Boundary terms in a cluster bound for the extended Hubbard model of poly(azomethine)

An infinite chain of CHN units is modelled by one π orbital on each of the sites A (carbon); B (imine nitrogen). Each cell's bonds, with the far end's cell offset in brackets, are of two types:
  α: A–B, with t = 2.6
  β: B–A(1), with t = 2.2
Each site has two bonds.

  H = Σ_bonds [−t T_ij + V q_i q_j] + Σ_sites [(U/2) q_i² + ε q_i],

with T_ij = Σ_σ (c†_iσ c_jσ + h.c.) and q_i = n_i − 1. Here V = 2 and U = 8; ε = 0 on A; ε = −1.2 on B. Energies are in eV. There is n = 1 electron per site, and e is the ground-state energy per site.

Take the cluster A0 B0 A1 B1, with sites numbered 1 to 4 in that order. Sites are named by position, so B1 is site B of cell 1. Which equalities between the means of equivalent operators raise its lower bound on e most, starting from equal weights?

Bounds are rounded outwards (lower ones down, upper ones up). Gaps and percentages come from the printed numbers.

Averaging a ground state over the lattice's symmetries keeps its energy and gives equivalent terms equal means. So if a cluster operator h has the same total coefficient, for each type of term, as one cell of H − μ Σ q_i, then 2e = ⟨h⟩, which is at least the lowest level λ of h over all sectors of particle number and Sᶻ. Each bound has its own best μ, and a cluster's means refer to a mixture of the lowest states of h with the right density. The cluster has the bonds α 12 34, β 23. Equal weights give
  h = −1.3(T_12 + T_34) − 2.2 T_23 + 2(q_1² + q_2² + q_3² + q_4²) + (q_1 q_2 + q_3 q_4) + 2 q_2 q_3 − 0.6(q_2 + q_4) − μ[0.5(q_1 + q_2 + q_3 + q_4)],
and e ≥ −2.3430 at μ ≈ 0.00. The largest sector has 36 states. Some of the means that should agree are (uncertified)
  q_1² 0.187, q_3² 0.395;
  q_2² 0.395, q_4² 0.187;
  q_2 0.077, q_4 0.057;
  q_1 −0.057, q_3 −0.077.

Upper bounds come from trial states. Uncorrelated sites, filled at random so as to minimize just the on-site terms, have energy 0. A Hartree–Fock state (local spins up to 0.25, hardly any net spin) gives e ≤ −1.6377. Matrix-product states of bond dimension 16 and 40 give e ≤ −1.8729 and −1.8749. A gap is the distance from a lower bound to −1.8749, relative to the energy 1.8749 gained over the uncorrelated sites.

If operators F and G are equivalent in the lattice, a multiple of F − G may be added to h, and the best one forces ⟨F⟩ = ⟨G⟩. We write X_ij = Σ_σ (c†_iσ c_jσ + h.c.)(n_i,−σ − ½). For the five types of operator whose means disagree most, among simple ones on up to three orbitals, imposing just the most violated relation gives
  q_3² − q_1², with mean 0.208: e ≥ −2.2704;
  q_2² − q_4², with mean 0.208: e ≥ −2.2704;
  q_2 − q_4, with mean 0.020: e ≥ −2.3426;
  q_1 − q_3, with mean 0.020: e ≥ −2.3426;
  X_34 − X_12, with mean 0.009: e ≥ −2.3430.
Each step below makes such trials and keeps the best, reoptimizing all coefficients. An arrow is a translation, and ~ another symmetry.
step | F | G | their sites | ⟨F⟩, ⟨G⟩ before | both after | lower bound | its rise as a share of the starting gap
1 | q_3² | q_1² | A1 → A0 | 0.395, 0.187 | 0.327 | −2.2704 | 16%
2 | q_2² | q_4² | B0 → B1 | 0.413, 0.215 | 0.357 | −2.2024 | 15%
3 | q_4 | q_2 | B1 → B0 | 0.192, 0.098 | 0.124 | −2.1937 | 1.9%
4 | q_3 | q_1 | A1 → A0 | −0.076, −0.172 | −0.100 | −2.1855 | 1.8%

Every step only shifts weight between terms that h already had. Rounded to three decimals, the final certificate, at μ = 0, adds to h
  1.518(q_3² − q_1²) + 1.518(q_2² − q_4²) + 0.331(q_4 − q_2) + 0.331(q_3 − q_1).
With 0, 1, 2, … electrons the lowest levels are about 13.20, 3.87, −1.82, −3.29, −4.371, −3.89, −3.02, 2.07, 10.80. The proved minimum gives e ≥ −4.3709/2 ≥ −2.1855.

Optimizing the weights of H's terms imposes 6 relations and gives −2.1855. Whole families, with S_i the spin at i, P_ij = c†_i↑ c†_i↓ c_j↓ c_j↑ + h.c. and Y_ij = Σ_σ (c†_iσ c_jσ + h.c.)(n_i,−σ − n_j,−σ)², add to that:
family | more relations | lower bound | share of that gap closed
+ the families on up to two orbitals together | 8 | −2.1854 | 0.03%
The families X_ij, q_i q_j², S_i·S_j, P_ij, Y_ij and q_i² q_j², with eight relations in all, gain next to nothing alone and have no row. The last row took <0.1 s from a warm start, and the four chosen relations reach 99.9% of its gain over their starting point.

The gap 0.3105 of the best bound splits among the terms of H by the difference of their uncertified means:
term | coefficient per site | mean in the bound | in the best trial state | part of the gap
q_i² on A | 2 | 0.3523 | 0.3136 | −0.077
q_i² on B | 2 | 0.3523 | 0.3136 | −0.077
q_i on B | −0.6 | 0.0998 | 0.0980 | 0.001
T_ij on α bonds | −1.3 | 1.4358 | 1.5315 | −0.124
q_i q_j on α bonds | 1 | −0.2183 | −0.2232 | −0.005
T_ij on β bonds | −1.1 | 1.1675 | 0.7031 | 0.511
q_i q_j on β bonds | 1 | −0.1654 | −0.0831 | 0.082

Result: −2.1854 ≤ e ≤ −1.8749 eV, a gap of 17%. The lower bound comes from adding the families on up to two orbitals together, by a separate certificate that is not shown. The best mean-field energy found, −1.6377, is too high by 0.2372 to 0.5477.